Temple and Schur bounds for V₄ as a square with coupled diagonals

Sites 1, 4 are V⁴⁺ (s = 1/2); sites 2, 3 are V³⁺ (s = 1). H = Σ J Sᵢ·Sⱼ over 6 bonds (model values, cm⁻¹):
J = 45 on 2–4
J = 40 on 1–3, 1–4
J = 20 on 1–2, 3–4
J = −10 on 2–3
Bound E(S), the lowest energy of total spin S, and find the ground state's spin.

Bounds are rounded outwards (lower ones down, upper ones up), and the squared elements w and the terms of Schur's sum are rounded up. Errors and differences come from the printed numbers.

With S(…) summing spins, H is H₀ = −10 S₂·S₃ + 20 S₁·S(2,3) + 40 S(1,2,3)·S₄ plus V = 20 S₁·S₃ + 5 S₂·S₄ − 20 S₃·S₄. If S(2,3) and S(1,2,3) have spins a and b, H₀ has Kambe's levels ε = −15 a(a+1) − 10 b(b+1) + 20 S(S+1) − 2.5. Piece by piece,
  20 S₁·S₃ ≥ −20×(1/2)×(1 + 1) = −20
  5 S₂·S₄ ≥ −5×(1/2)×(1 + 1) = −5
  −20 S₃·S₄ ≥ −20×1×(1/2) = −10
So V ≥ −20 − 5 − 10 = −35.

By Weyl, a sector's nth level is at least its nth ε − 35; ρ is this bound for n = 2. Its first Kambe state has ⟨H⟩ = η ≥ E, where each bond of V adds J × projection factors × the dot product of the groups it joins. V's squared elements w to other states follow from 6j symbols, and only nonzero ones are listed. Temple gives E ≥ η − Σw/(ρ − η) if η < ρ. The Schur complement gives E ≥ L if L < ρ and Σ w/(ε − 35 − L) ≤ η − L.

S = 1, 4 multiplets: (a, b) = (2, 3/2) at ε = −90, (1, 3/2) at −30, (1, 1/2) at 0, (0, 1/2) at 30.
  η = −90 + 20×(1/2)×(−3/2) + 5×(3/5)×(−5/4) − 20×(3/5)×(−5/4) = −93.75, and ρ = −65.
  To (1, 3/2) at −30: w = (3×20 + 5 + 20)²×5/144 < 250.9
  To (1, 1/2) at 0: w = (5 + 20)²×5/18 < 173.7
  Temple: E ≥ −93.75 − 424.6/28.75 ≥ −108.52.
  Schur: L = −102.93 works, as 250.9/37.93 + 173.7/67.93 ≤ 6.615 + 2.558 = 9.173 ≤ 9.18.

S = 0, 2 multiplets: (a, b) = (1, 1/2) at ε = −40, (0, 1/2) at −10.
  η = −40 + 20×(1/2)×(−1) + 5×(2/3)×(−3/4) − 20×(2/3)×(−3/4) = −42.5, and ρ = −45.
  To (0, 1/2) at −10: w = (20 + 5 + 20)²×1/2 = 1012.5
  Temple fails, as η ≥ ρ.
  Schur: L = −75.6 works, as 1012.5/30.6 ≤ 33.089 ≤ 33.1. Weyl's −75 is better.

S = 2, 3 multiplets: (a, b) = (2, 5/2) at ε = −60, (2, 3/2) at −10, (1, 3/2) at 50.
  η = −60 + 20×(1/2) + 5×(2/5)×(−7/4) − 20×(2/5)×(−7/4) = −39.5, and ρ = −45.
  To (2, 3/2) at −10: w = (5 − 20)²×3/50 = 13.5
  To (1, 3/2) at 50: w = (5 + 20)²×3/10 = 187.5
  Temple fails, as η ≥ ρ.
  Schur: L = −47.63 works, as 13.5/2.63 + 187.5/62.63 ≤ 5.134 + 2.994 = 8.128 ≤ 8.13.

Diagonalization certifies −99.266 ≤ E(1) ≤ −99.265. Errors from that upper end, relative to η − E ≈ −93.75 + 99.265 = 5.515, with Schur and Ritz keeping the lowest Kambe states exactly:
  Weyl: ≥ −125 (467%)
  Temple: ≥ −108.52 (168%)
  1 state: ≥ −102.93 (66%), ≤ −93.75 (100%)
  2 states: ≥ −99.94 (12%), ≤ −96.95 (42%)
  3 states: ≥ −99.331 (1.2%), ≤ −99.09 (3.2%)
Second-order perturbation theory, −93.75 − 250.9/60 − 173.7/90 ≈ −99.86, is too low by 11% of η − E.

For other spins Weyl gives E(3) ≥ 25 from (2, 5/2). So S = 1 is lowest, by between −75 + 99.265 = 24.265 and −42.5 + 99.266 = 56.766 cm⁻¹.